Stretching zero-point energy of phosphoryl chloride

Consider the 4 bonds of phosphoryl chloride (SMILES O=P(Cl)(Cl)Cl), leaving out all other motion: 1 is O–P (1.472 Å, a = 2.05 Å⁻¹); 2, 3 and 4 are P–Cl (2.040 Å, a = 1.68 Å⁻¹). With Δrᵢ a bond's extension and aᵢ its Morse parameter, let xᵢ = aᵢΔrᵢ ∈ ℝ, pᵢ = −i∂/∂xᵢ and yᵢ = 1 − exp(−xᵢ). Wilson's kinetic matrix and B3LYP/def2-SVP force constants, rounded and without couplings under 0.4%, give symmetric matrices g and f. In cm⁻¹, H = p·gp + y·fy, with

p·gp = 6.72p₁² + 2.9(p₂² + p₃² + p₄²) − 1.6(p₁p₂ + p₁p₃ + p₁p₄) − 0.71(p₂p₃ + p₂p₄ + p₃p₄),
y·fy = 63400y₁² + 24800(y₂² + y₃² + y₄²) + 1200(y₁y₂ + y₁y₃ + y₁y₄) + 2800(y₂y₃ + y₂y₄ + y₃y₄).

Bound its lowest eigenvalue E. All claims are about this model, not about experiment.

Bounds, including any figure marked "at least", are rounded outwards (lower ones down, upper ones up); within lower bounds, ε and d·η/2 are rounded up, and the bonds' energies down, while the full N is shrunk slightly. The percentages below come from the printed numbers.

Uncoupled, each bond would be a Morse oscillator with energy √(gᵢᵢfᵢᵢ) − gᵢᵢ/4, in all 651.044 + 3·267.454 = 1453.406. Since |2gᵢⱼpᵢpⱼ| ≤ ε(gᵢᵢpᵢ² + gⱼⱼpⱼ²) for ε = |gᵢⱼ|/√(gᵢᵢgⱼⱼ), and likewise for f, paying for the cross terms leaves the shares (0.454, 0.572, 0.572, 0.572) of the gᵢᵢ and (0.952, 0.87, 0.87, 0.87) of the fᵢᵢ. So E ≥ 428.35 + 3·188.76 = 994.63, and with one quantum in bond 2 the next level is at least 1369.68.

Completing a square with any vector field F(x) gives p·gp ≥ div F − F·g⁻¹F. Take F = N(y − η) for a matrix N with diagonal d, so that div F = Σdᵢ(1 − yᵢ), and put η = f⁻¹d/2. What remains is a quadratic form, and

E ≥ tr N − d·η/2 whenever f − Nᵀg⁻¹N ⪰ 0.

For N = diag(521.4, 201.3, 201.3, 201.3) that matrix has the pivots 16900, 7300, 5480, 8.15, and E ≥ 1125.3 − 2.13. The choice N = √(gf) makes the matrix vanish. Its trace is half the sum of the harmonic frequencies 455.3, 552.0, 552.0, 1314.2, which before their rounding is at least 1436.727. It has d = (648.99, 262.58, 262.58, 262.58) and η = (0.00499, 0.00465, 0.00465, 0.00465), whose unrounded values give d·η/2 ≤ 3.449. A rounded version that passes the test exactly is N = [648.95, −20.4, −20.4, −20.4; −55.84, 262.56, −13.4, −13.4; −55.84, −13.4, 262.56, −13.4; −55.84, −13.4, −13.4, 262.56], which gives 1433.18.

From above, take the product of exp(−bᵢ(1 − mᵢ)xᵢ + bᵢyᵢ), with b = (97.13, 92.48, 92.48, 92.48) and means ⟨y⟩ = m = (0.00501, 0.00475, 0.00475, 0.00475). Its energy is 725.10 (kinetic) + 725.07 (variances) + 3.55 (m·fm). Ritz's method multiplies it by polynomials in y. Each distance below is to the best opposite bound, 1433.278 or 1433.317, relative to the anharmonic correction 3.449.

method | bound | distance | time
N diagonal | ≥ 1123.17 | 8990% | 20 ms
N full (16 entries) | ≥ 1433.278 | 1.1% | 10 ms
degree 0 (1 function) | ≤ 1453.8 | 595% | 30 ms
degree 2 (15 functions) | ≤ 1434.19 | 26% | 20 ms
degree 4 (70 functions) | ≤ 1433.357 | 2.3% | 30 ms
degree 6 (210 functions) | ≤ 1433.319 | 1.2% | 50 ms
degree 8 (495 functions) | ≤ 1433.317 | 1.1% | 40 ms

Temple's inequality cannot start, since 1369.68 is 63.6 below the trial energy. So 1433.278 ≤ E ≤ 1433.317 for phosphoryl chloride, and the uncoupled value is too high by at least 20.

Forcing some entries of N to zero, and maximizing its trace again, shows what the 2 kinds of pair with the largest |NᵢⱼNⱼᵢ| are worth; the loss is the fall in the lower bound. Couplings are relative to the geometric mean of the diagonal, and the correlation of the y's is the Ritz state's.

pairs | bonds | in g | in f | correlation | loss
(1,2) (1,3) (1,4) | O–P, P–Cl | −0.181 | 0.015 | −0.092 | 140
(2,3) (2,4) (3,4) | P–Cl, P–Cl | −0.122 | 0.056 | −0.099 | 73

Gaps and ratios use the printed bounds unless stated. Intermediate decimals and uncertified values are each rounded from full precision. The final lower bound is that of the full N, kept to eight decimals. The rounded N that is printed proves less.